Adsorbed layer on the triangular lattice, with V₁, V₂, V₃ and Y

The infinite triangular lattice consists of the integer points (x, y), with metric R² = x² + xy + y². Each site has an occupation n = 0 or 1, and H = Σ V nᵢnⱼ + Σ Y nᵢnⱼnₖnₗ, counting each pair once, with couplings labelled by symmetry class. The particles model adatoms on the fcc hollow sites of a (111) face, ignoring any lower symmetry of the substrate. Y acts on every image of the rhombus (0,0), (1,0), (0,1), (1,1) (3 per site).

class | R² | example | pairs per site
1 | 1 | (0,0) to (1,0) | 3
2 | 3 | (0,0) to (1,1) | 3
3 | 4 | (0,0) to (2,0) | 3

Bound the least energy per site E₀ at each coverage θ from 0 to 1/2, for (V₁, V₂, V₃, Y) = (8, 2, 1, 1) and (6, 2, 1, −2).

With spatial averages θ = ⟨n⟩, P = ⟨nᵢnⱼ⟩ and U = ⟨nᵢnⱼnₖnₗ⟩, the energy per site is E = 3V₁P₁ + 3V₂P₂ + 3V₃P₃ + 3YU. An inequality that holds in every state of a small cluster can be averaged over all the cluster's symmetry images. That makes it a linear constraint on these moments in any configuration, periodic or not. Below, a, b, c, … are the values on a cluster's sites, in order, and brackets give the classes of their pairs. Coexisting domains of two structures attain the chord between their points (θ, E). Kanamori's method proves a chord to be E₀ by writing E minus the chord as a sum of nonnegative terms.

For (8, 2, 1, 1), E = 24P₁ + 6P₂ + 3P₃ + 3U. A search of periodic cells suggests these structures, with moments (θ, P₁, P₂, P₃, U):
I: the empty lattice; (0, 0, 0, 0, 0); E = 0
II: particles only where 2x − y ≡ 0 mod 7 (7-site √7×√7 cell); (1/7, 0, 0, 0, 0); E = 0
III: particles only at (0,0), with periods (2,0), (0,2) (4-site 2×2 cell); (1/4, 0, 0, 1/4, 0); E = 3/4
IV: particles only where x − y ≡ 0 mod 3 (3-site √3×√3 cell); (1/3, 0, 1/3, 0, 0); E = 2
V: particles only where x − y ≡ 0, 2 mod 5 (5-site cell); (2/5, 1/15, 4/15, 2/15, 0); E = 18/5
VI: particles only where y ≡ 0 mod 2 (2-site cell); (1/2, 1/6, 1/6, 1/2, 0); E = 13/2

Chord I–II is exact, as E = 24P₁ + 6P₂ + 3P₃ + 3U ≥ 0.
On the centred hexagon a (1,0), b (2,0), c (0,1), d (1,1), e (2,1), f (0,2), g (1,2) [ab, ac, ad, bd, be, cd, cf, de, df, dg, eg, fg in class 1; ae, af, bc, bg, cg, ef in 2; ag, bf, ce in 3], the integer N = a+b+c+d+e+f+g has ⟨N⟩ = 7θ and ⟨N²⟩ = 7θ + 24P₁ + 12P₂ + 6P₃, so (N−1)(N−2) ≥ 0 gives L₁ = 1 − 7θ + 12P₁ + 6P₂ + 3P₃ ≥ 0.
Chord II–III is exact, as E − (7θ − 1) = L₁ + 12P₁ + 3U ≥ 0.
On the 5-site cluster a (0,0), b (1,0), c (2,0), d (0,1), e (1,1) [ab, ad, bc, bd, be, ce, de in 1; ae, cd in 2; ac in 3], N = a+b+c+d+e has ⟨N⟩ = 5θ and ⟨N²⟩ = 5θ + 14P₁ + 4P₂ + 2P₃, so (N−1)(N−2) ≥ 0 gives L₂ = 1 − 5θ + 7P₁ + 2P₂ + P₃ ≥ 0.
Chord III–IV is exact, as E − (15θ − 3) = 3L₂ + 3P₁ + 3U ≥ 0.
On the rhombus a (0,0), b (1,0), c (0,1), d (1,1) [ab, ac, bc, bd, cd in 1; ad in 2], N = a+b+c+d has ⟨N⟩ = 4θ and ⟨N²⟩ = 4θ + 10P₁ + 2P₂, so (N−1)(N−2) ≥ 0 gives L₃ = 1 − 4θ + 5P₁ + P₂ ≥ 0.
On a (0,0), b (1,0), c (2,0), d (0,1), e (1,1), f (0,2) [ab, ad, bc, bd, be, ce, de, df, ef in 1; ae, bf, cd in 2; ac, af, cf in 3], N = a+b+c+d+e+f has ⟨N⟩ = 6θ and ⟨N²⟩ = 6θ + 18P₁ + 6P₂ + 6P₃, so (N−2)(N−3) ≥ 0 gives L₄ = 1 − 4θ + 3P₁ + P₂ + P₃ ≥ 0.
Chord IV–V is exact, as E − (24θ − 6) = 3L₃ + 3L₄ + 3U ≥ 0.
On (0,0), (1,0), (0,1) [all pairs in class 1], (a+b+c−1)(a+b+c−2) ≥ 0 gives L₅ = 1 − 3θ + 3P₁ ≥ 0.
On the sites of L₁, N = a+b+c+2d+e+f+g has ⟨N⟩ = 8θ and ⟨N²⟩ = 10θ + 36P₁ + 12P₂ + 6P₃, so (N−3)(N−4) ≥ 0 gives L₆ = 6 − 23θ + 18P₁ + 6P₂ + 3P₃ ≥ 0.
Chord V–VI is exact, as E − (29θ − 8) = 2L₅ + L₆ + 3U ≥ 0.

So at chemical potential μ the ground state has θ = 1/7 for 0 < μ < 7, θ = 1/4 for 7 < μ < 15, θ = 1/3 for 15 < μ < 24 and θ = 2/5 for 24 < μ < 29. A linear program at fixed θ also bounds E₀, starting from the range that the one-site moment leaves each term alone (Fréchet's inequalities). The table gives its bound at the θ of II, III, IV, V and VI as larger clusters are admitted, and the worst gap there, relative to the 31/16 by which VI beats a random arrangement with the same θ, which has E = 135/16.

θ | 1/7 | 1/4 | 1/3 | 2/5 | 1/2 | gap
each term alone (Fréchet) | 0 | 0 | 0 | 0 | 0 | 335%
plus L on ≤ 3 sites | 0 | 0 | 0 | 8/5 | 4 | 129%
plus L on ≤ 4 sites | 0 | 0 | 8/5 | 72/25 | 24/5 | 88%
plus L on ≤ 5 sites | 0 | 3/4 | 2 | 16/5 | 5 | 77%
plus L on ≤ 6 sites | 0 | 3/4 | 2 | 18/5 | 6 | 26%
plus L on ≤ 7 sites | 0 | 3/4 | 2 | 18/5 | 13/2 | 0

For (6, 2, 1, −2), E = 18P₁ + 6P₂ + 3P₃ − 6U. The candidates are:
I: θ = 0, E = 0
II: θ = 1/7, E = 0
III: θ = 1/4, E = 3/4
VII: particles only at (0,0), (3,0), (1,1), (0,2), (2,2), (2,3), with periods (4,0), (0,4) (16-site 4×4 cell); (3/8, 1/16, 3/16, 1/8, 0); E = 21/8
VI: θ = 1/2, E = 11/2

On the rhombus a (0,0), b (1,0), c (0,1), d (1,1), add these lines, whose means follow the arrows:
  ab + ac + bd + cd → 4P₁
  −4abcd → −4U
Over 2⁴ states the least sum is 0, so L₇ = P₁ − U ≥ 0.
Chord I–II is exact, as E = 6L₇ + 12P₁ + 6P₂ + 3P₃ ≥ 0.
Chord II–III is exact, as E − (7θ − 1) = L₁ + 6L₇ ≥ 0.
On the centred hexagon a (1,0), b (2,0), c (0,1), d (1,1), e (2,1), f (0,2), g (1,2), add:
  −4(a + b + c + e + f + g) − 6d → −30θ
  4(ad + bd + cd + de + df + dg) + 2(ab + ac + be + cf + eg + fg) → 36P₁
  2(ae + af + bc + bg + cg + ef) → 12P₂
  2(ag + bf + ce) → 6P₃
  −5(abcd + abde + acdf + bdeg + cdfg + defg) → −30U
Over 2⁷ states the least sum is −6, so L₈ = 1 − 5θ + 6P₁ + 2P₂ + P₃ − 5U ≥ 0.
Chord III–VII is exact, as E − (15θ − 3) = 3L₈ + 9U ≥ 0.
On the sites of L₈, add:
  −3(a + b + c + e + f + g) − 5d → −23θ
  2(ad + bd + cd + de + df + dg) + ab + ac + be + cf + eg + fg → 18P₁
  ae + af + bc + bg + cg + ef → 6P₂
  ag + bf + ce → 3P₃
  −(abcd + abde + acdf + bdeg + cdfg + defg) → −6U
Over 2⁷ states the least sum is −6, so L₉ = 6 − 23θ + 18P₁ + 6P₂ + 3P₃ − 6U ≥ 0.
Chord VII–VI is exact, as E − (23θ − 6) = L₉ ≥ 0.
So θ = 1/7 for 0 < μ < 7, θ = 1/4 for 7 < μ < 15 and θ = 3/8 for 15 < μ < 23.

The searches whose results were kept took 0.2 s, with candidate clusters and inequalities already listed.